Three different atoms in a one-dimensional trap

Atoms A, B and C of masses 2, 3 and 2 move on a continuous line, each in a harmonic trap with ħ = ω = 1. Pairs repel by gδ(x − x′), with g(AB) = 5, g(AC) = 10 and g(BC) = 1. E is the lowest level of odd parity of the internal motion, without the centre of mass's ½.

Bounds are rounded outwards (lower ones down, upper ones up). Gaps come from the printed numbers.

In mass-scaled coordinates this is a plane oscillator, where a pair of reduced mass μ makes a δ line of strength γ = g√μ: 5√(6/5) = 5.4772 for AB, 10√1 = 10.000 for AC and 1√(6/5) = 1.0954 for BC. Each ordering fills a wedge of angle φ, with cos²φ = (6/5) × 1/2² = 3/10 (56.789°) for BAC, cos²φ = (6/5) × (6/5)/3² = 4/25 (66.422°) for ABC and cos²φ = 1 × (6/5)/2² = 3/10 (56.789°) for ACB. Free levels are 2, 2, 4, 4, 4, 4, 6, 6, …, and hard cores on all three pairs give 1 + 180°/66.422° in ABC, so 2 ≤ E ≤ 3.710.

In the free states with (1, 0) and (0, 1) quanta along and across AB, √π V = 5.4772 × [[1, 0], [0, 0]] + 10.000 × [[3/10, 0.4583], [0.4583, 7/10]] + 1.0954 × [[4/25, −0.3666], [−0.3666, 21/25]] ≈ [[8.652, 4.181], [4.181, 7.920]], with eigenvalues 4.089 and 12.483, so first order estimates 2 + 4.089/√π = 4.307, beyond even the hard-core value.

Weinstein weakens each line by letting it act on only n Hermite modes. With G their free resolvent, each negative eigenvalue of 1/γ + G(ε) is a level lifted above ε. Take ε = 2.87 and the mode x exp(−x²/2), which leaves 1.37 for the motion across. On one line G = Γ(−0.435)/2Γ(0.065) = −0.1218. Between lines whose directions differ by θ, √π G = Σⱼ C(2j, j) 4⁻ʲ cos²ʲ⁻¹θ (cos²θ − 2j sin²θ)/(2j + 2 − ε):
AB and AC, θ = 56.789°: √(3/10) × [−1/0.87 − (11/20)/1.13 − (9/32)/3.13 − (351/3200)/5.13 − 0.0391/7.13 + …], so the whole series gives G = −0.5423
AB and BC, θ = 66.422°: √(4/25) × [−1/0.87 − (19/25)/1.13 − (24/125)/3.13 − (122/3125)/5.13 − 0.00735/7.13 + …], so G = −0.4270
AC and BC, θ = 180° − 56.789°: −√(3/10) × [−1/0.87 − (11/20)/1.13 − (9/32)/3.13 − (351/3200)/5.13 − 0.0391/7.13 + …], so G = 0.5423.
On AB, AC and BC, 1/γ + G = [[0.1826 − 0.1218, −0.5423, −0.4270], [−0.5423, 0.1000 − 0.1218, 0.5423], [−0.4270, 0.5423, 0.9129 − 0.1218]], with eigenvalues −0.537, −0.0048 and 1.37. Of two free levels under 2.87, none can stay, so E ≥ 2.87. At 2.92, [[0.109, −0.530, −0.420], [−0.530, 0.027, 0.530], [−0.420, 0.530, 0.840]] lifts one of two, too few.

Rayleigh–Ritz with polynomials in each wedge's polar coordinates gives upper bounds. Gaps are relative to the shift from 2, about 0.893.
n | trial functions | lower | upper | gap | time
1 | 6 | 2.87 | 3.11 | 27% | 0.12 s
2 | 18 | 2.8905 | 2.8947 | 0.47% | 0.15 s
4 | 60 | 2.89229 | 2.89266 | 0.041% | 0.15 s
8 | 126 | 2.892564 | 2.892635 | 0.0080% | 0.22 s
16 | 270 | 2.892617 | 2.892632 | 0.0017% | 0.45 s
32 | 432 | 2.8926284 | 2.8926317 | 0.00037% | 1.1 s
So 2.8926284 ≤ E ≤ 2.8926317. Eight modes give 2.234 without AB (whose trial ⟨V⟩ is 0.076), 2.294 without AC (whose trial ⟨V⟩ is 0.018) and 2.370 without BC (whose trial ⟨V⟩ is 0.347).

The same methods enclose the other low levels of this symmetry.
level | free | bounds (lower at n = 8) | all cores hard
second | 2 | [3.698606, 3.698695] | 1 + 180°/56.789° ≈ 4.170 in BAC
third | 4 | [4.045371, 4.045376] | 1 + 180°/56.789° ≈ 4.170 in ACB
fourth | 4 | [4.81835, 4.81858] | 3 + 180°/66.422° ≈ 5.710 in ABC
fifth | 4 | [5.546142, 5.546196] | 3 + 180°/56.789° ≈ 6.170 in BAC
sixth | 4 | [5.64922, 5.64960] | 3 + 180°/56.789° ≈ 6.170 in ACB

Scaling all couplings:
g(AB), g(AC), g(BC) | lower at n = 16 | upper
0.5, 1, 0.1 | 2.1908307 | 2.1908311
2.5, 5, 0.5 | 2.6095234 | 2.6095311
10, 20, 2 | 3.196717 | 3.196735
50, 100, 10 | 3.608248 | 3.608261